Ground-state bootstrap of a chain of double wells

On the whole of ℝ³, with ħ = 1, H = 0.5p_x² + p_y² + 0.5p_z² + V and
  V = −(x² + y² + z²) + 0.25(x⁴ + y⁴ + z⁴) + 2(x²y² + y²z²).
Bound the ground energy E₀ on both sides.

Bounds, including derived ones, are rounded outwards (lower ones down, upper ones up). Widths and growth factors come from the printed numbers, and keep two significant digits.

Expanded, V = 0.25x⁴ + 2x²y² + 0.25y⁴ + 2y²z² + 0.25z⁴ − x² − y² − z². The ground state is invariant under z → −z, y → −y, x → −x and (x, z) → (z, x). The partial derivatives of V are
  V_x = x³ + 4xy² − 2x
  V_y = 4x²y + y³ + 4yz² − 2y
  V_z = 4y²z + z³ − 2z
Stationarity, ⟨[H, O]⟩ = 0, gives
  O = xp_x: ⟨p_x²⟩ = ⟨x⁴⟩ + 4⟨x²y²⟩ − 2⟨x²⟩
  O = yp_y: ⟨p_y²⟩ = 2⟨x²y²⟩ + 0.5⟨y⁴⟩ + 2⟨y²z²⟩ − ⟨y²⟩
So E₀ = ⟨ε⟩, with ε = 0.75x⁴ + 6x²y² + 0.75y⁴ + 6y²z² + 0.75z⁴ − 2x² − 2y² − 2z².

Every state has ⟨O†O⟩ ≥ 0, and the ground state also has ⟨O†[H, O]⟩ ≥ 0, as O cannot lower its energy. For O = ∂_x + W, with a polynomial W, these are ⟨P⟩ ≥ 0 and ⟨N⟩ ≥ 0, where
  P = xV_x + W² − W_x, N = ½V_xx − 2WV_x + 0.5W_x² + W_y² + 0.5W_z², and likewise in the other variables, with their own ⟨p²⟩ from above as the first term of P.

From below:
  O = ∂_x + 0.3x: P₁ = x⁴ + 4x²y² − 1.91x² − 0.3
  O = ∂_y + 0.7y: P₂ = 2x²y² + 0.5y⁴ + 2y²z² − 0.51y² − 0.7
  O = ∂_z + 0.3z: P₃ = 4y²z² + z⁴ − 1.91z² − 0.3
  ε − 0.5P₁ − P₂ − 0.5P₃ = 0.25x⁴ + 2x²y² + 0.25y⁴ + 2y²z² + 0.25z⁴ − 1.045x² − 1.49y² − 1.045z² + 1
This equals −1.3 + 1.65x²y² + 1.65y²z² + vᵀGv, where the positive pivots of G's Gaussian elimination show that it is a sum of squares:
  v = (z², y², x², 1), G = [0.25, 0.175, 0, −0.5225; 0.175, 0.25, 0.175, −0.745; 0, 0.175, 0.25, −0.5225; −0.5225, −0.745, −0.5225, 2.3], pivots ≈ 0.25, 0.13, 0.0098, 0.080
Hence E₀ ≥ −1.3.

From above:
  O = ∂_x + 3.1x: N₄ = −6.2x⁴ − 24.8x²y² + 13.9x² + 2y² + 3.805
  O = ∂_y + 2.1y: N₅ = −16.8x²y² − 4.2y⁴ − 16.8y²z² + 2x² + 9.9y² + 2z² + 3.41
  O = ∂_z + 3.1z: N₆ = −24.8y²z² − 6.2z⁴ + 2y² + 13.9z² + 3.805
  −ε − 0.124N₄ − 0.199N₅ − 0.124N₆ = 0.0188x⁴ + 0.4184x²y² + 0.0858y⁴ + 0.4184y²z² + 0.0188z⁴ − 0.1216x² − 0.4661y² − 0.1216z² − 1.62223
This equals −2.3 + 0.37x²y² + 0.37y²z² + vᵀGv:
  v = (z², y², x², 1), G = [0.0188, 0.0242, 0, −0.0608; 0.0242, 0.0858, 0.0242, −0.23305; 0, 0.0242, 0.0188, −0.0608; −0.0608, −0.23305, −0.0608, 0.67777], pivots ≈ 0.019, 0.055, 0.0081, 0.035
Hence E₀ ≤ 2.3.

Give weight 1 to x, y and z and weight 2 to each momentum. Both conditions, for all O up to a total weight, and stationarity, for products of two such O, form a semidefinite program in the moments. Its least and greatest ⟨H⟩ bound E₀, and its duals are checked exactly. The width between the bounds is relative to the zero-point energy, E₀ − min V ≈ 2.87.

constraints | free moments | lower | upper | width | seconds
⟨V⟩ with position moments only | 6 | −2.0001 | none | — | 0.02
weight 2, without ⟨O†[H, O]⟩ ≥ 0 | 6 | −1.20 | none | — | 0.03
weight 2 (13 operators) | 6 | −1.20 | 2.23 | 1.2 | 0.05
weight 3 (32 operators) | 14 | 0.817 | 1.34 | 0.18 | 0.1
weight 4 (71 operators) | 27 | 0.8649 | 0.902 | 0.013 | 0.3
weight 5 (140 operators) | 49 | 0.866518 | 0.86704 | 1.8×10⁻⁴ | 0.9
weight 6 (259 operators) | 81 | 0.8665552 | 0.8665625 | 2.5×10⁻⁶ | 5
weight 7 (448 operators) | 131 | 0.86655640 | 0.86655648 | 2.8×10⁻⁸ | 34

Trial states give E₀ ≤ 0.99 (Hartree product) and E₀ ≤ 0.86655644 (24 oscillator states a variable). The bootstrap's upper bound passes the first at weight 4.

With constraints left out at weight 5, each bound's distance from the opposite end of the best interval, [0.86655640, 0.86655644], grows by the factor in brackets:

restriction | lower | upper
momenta appear in no product | 0.810 (×1500) | 1.76 (×1800)
no O above weight 2 mixes three variables | 0.86644 (×3.0) | 0.8697 (×6.5)
⟨O†[H, O]⟩ ≥ 0 only to weight 4, stationarity kept | 0.8649 (×43) | 0.902 (×73)
⟨O†O⟩ only to weight 4 | 0.86630 (×6.7) | 0.8749 (×17)
no O of weight 5 acts on y | 0.8654 (×30) | 0.891 (×51)

The same constraints bound other means. The further columns are uncertified.

mean of | certified at weight 5 | a loose optimum at weight 2, without ⟨O†[H, O]⟩ ≥ 0 | Hartree product state
x² | [0.57008, 0.57064] | 1.591 | 0.53
y² | [0.45625, 0.45677] | 0.72 | 0.39
x²y² | [0.19009, 0.19022] | 0 within 10⁻⁴ | 0.21
x²z² | [0.3520, 0.3533] | 3.34 | 0.28
x⁴ | [0.86782, 0.86879] | 3.338 | 0.73
p_x² | [0.48799, 0.48841] | 0.16 | 0.49

The loose optimum has ⟨x⁴⟩/⟨x²⟩² = 1.32, while the true ratio is in [2.665, 2.674]. The variance of y is at least 0.456, so the dipole sum rule makes its polarizability at least 2 × 0.456² ≥ 0.415. The harmonic approximation min V + ½Σω, with min V ≈ −2 and ω ≈ 2, 2, 5.29, gives 2.645, which is provably too high.